Band bottom of a base-centred orthorhombic array of antidots with space group Cmcm

A particle in the infinite continuum has H = −∇²/(4π²) + V. The cell is spanned by perpendicular vectors of lengths 1, 0.8 and 1.25, with the extra translation (1/2, 1/2, 0). With centres in fractional coordinates, V = 0.4 in balls of radius 0.22 centred at (0, 1/8, 3/4) and (0, 7/8, 1/4); and V = 0 elsewhere. Bound its least energy E₀.

Bounds are rounded outwards (lower ones down, upper ones up), and each term in a sum's upper bound is rounded up. Percentage widths come from the printed numbers.

The balls fill f = 4×(4π/3)×0.22³ ≈ 0.178409 of the cell. So ⟨V⟩ ≈ 0.0713636, its variance is σ² ≈ 0.023453, and 0 ≤ E₀ ≤ 0.07137. Wave vectors are listed in the reciprocal basis, so exp(2πi G·r) is periodic for integers G = (h, j, l) with h + j even, and |G|² = h² + 1.5625j² + 0.64l². The ground state is periodic, and every wave but the constant has kinetic energy t = |G|² ≥ 0.64. Temple's bound is ⟨V⟩ − σ²/(0.64 − ⟨V⟩) ≥ 0.0301. Capping all those t at 0.64 lowers H to 0.64 + V minus 0.64 times the projector on the constant. So E is a lower bound if 0.64 + V − E is positive, with harmonic mean at least 0.64. At E = 0.04594 that mean is 1/(0.178409/0.99406 + 0.821591/0.59406) ≈ 0.640006.

The Fourier coefficients are V(G) = V f F S, where F = 3(sin x − x cos x)/x³ at x = 2π|G| × radius, and S is the mean of exp(−2πi G·r) over the centres. Let w sum |V(G)|² over a set of equivalent G, so that by Parseval the w total σ². Among the first shells, it vanishes for (0, 0, 1), (2, 0, 1) and (0, 0, 3). Off the constant, H ≥ t, so by the Schur complement any E below 0.64 with Σ w/(t − E) ≤ ⟨V⟩ − E is a lower bound. Try E = 0.06482, with F and w calculated from unrounded values:

G | count | t | x | F | S | w | w/(t − 0.06482) ≤
(0, 0, 2) | 2 | 2.56 | 2.21 | 0.589 | −1 | 0.0035333 | 0.001417
(1, 1, 0) | 4 | 2.5625 | 2.21 | 0.589 | 0.707 | 0.0035293 | 0.001414
(1, 1, 1) | 8 | 3.2025 | 2.47 | 0.508 | 0.707 | 0.005250 | 0.001674
(2, 0, 0) | 2 | 4 | 2.76 | 0.417 | 1 | 0.001773 | 0.000451
(1, 1, 2) | 8 | 5.1225 | 3.13 | 0.308 | −0.707 | 0.001929 | 0.000382

The remaining 0.00744, or 32% of σ², has t ≥ 6.25 and adds at most 0.001203. The total, 0.006541, is under ⟨V⟩ − E ≥ 0.006543, so E₀ ≥ 0.06482, which beats 0.04594.

Now keep all waves below t = Λ, and write [g] for a function's matrix in them. Schur's bound subtracts ([V²] − [V]²)/(Λ − E) from [V]. Capping the kinetic energy at Λ replaces [V] by [1/(Λ + V − E)]⁻¹ − Λ + E, since a positive g is at least [1/g]⁻¹. Either way, E is a lower bound if t plus that matrix has no eigenvalue below E.

waves | Λ | Ritz (upper) | Schur | capped | width/(⟨V⟩ − E₀) | time
1 | 0.640 | 0.072 | 0.032 | 0.045 | 515% | 4 ms
17 | 4 | 0.0672 | 0.0646 | 0.0647 | 48% | 8 ms
43 | 8.32 | 0.06628 | 0.06559 | 0.06561 | 13% | 12 ms
157 | 17.6 | 0.06620 | 0.06593 | 0.06594 | 5.0% | 61 ms
399 | 33.3 | 0.066142 | 0.066041 | 0.066041 | 1.9% | 0.4 s
979 | 61.6 | 0.066119 | 0.066080 | 0.066080 | 0.74% | 3.5 s

So 0.066080 ≤ E₀ ≤ 0.066119. The table's percentages take ⟨V⟩ − E₀ as 0.0052446. From 157 waves on, the width falls about as Λ^−1.5. The Ritz state has kinetic energy 0.0049, and 15% of its weight in the balls, which fill 18%.

Second-order perturbation theory has Σw/t ≈ 0.001380 + 0.001377 + 0.001639 + 0.000443 + 0.000377, plus at most 0.001191. Its energy, in [0.06495, 0.06615], isn't placed on either side of E₀ by these bounds.

At other strengths:

V scaled by | ⟨V⟩ | capped, one wave | E₀ from 399 waves
−1 | −0.07136 | −0.12510 | [−0.07743, −0.07731]
0.25 | 0.01784 | 0.01576 | [0.017491, 0.017499]
1 | 0.07136 | 0.04594 | [0.066041, 0.066142]
4 | 0.28545 | 0.08476 | [0.2144, 0.2158]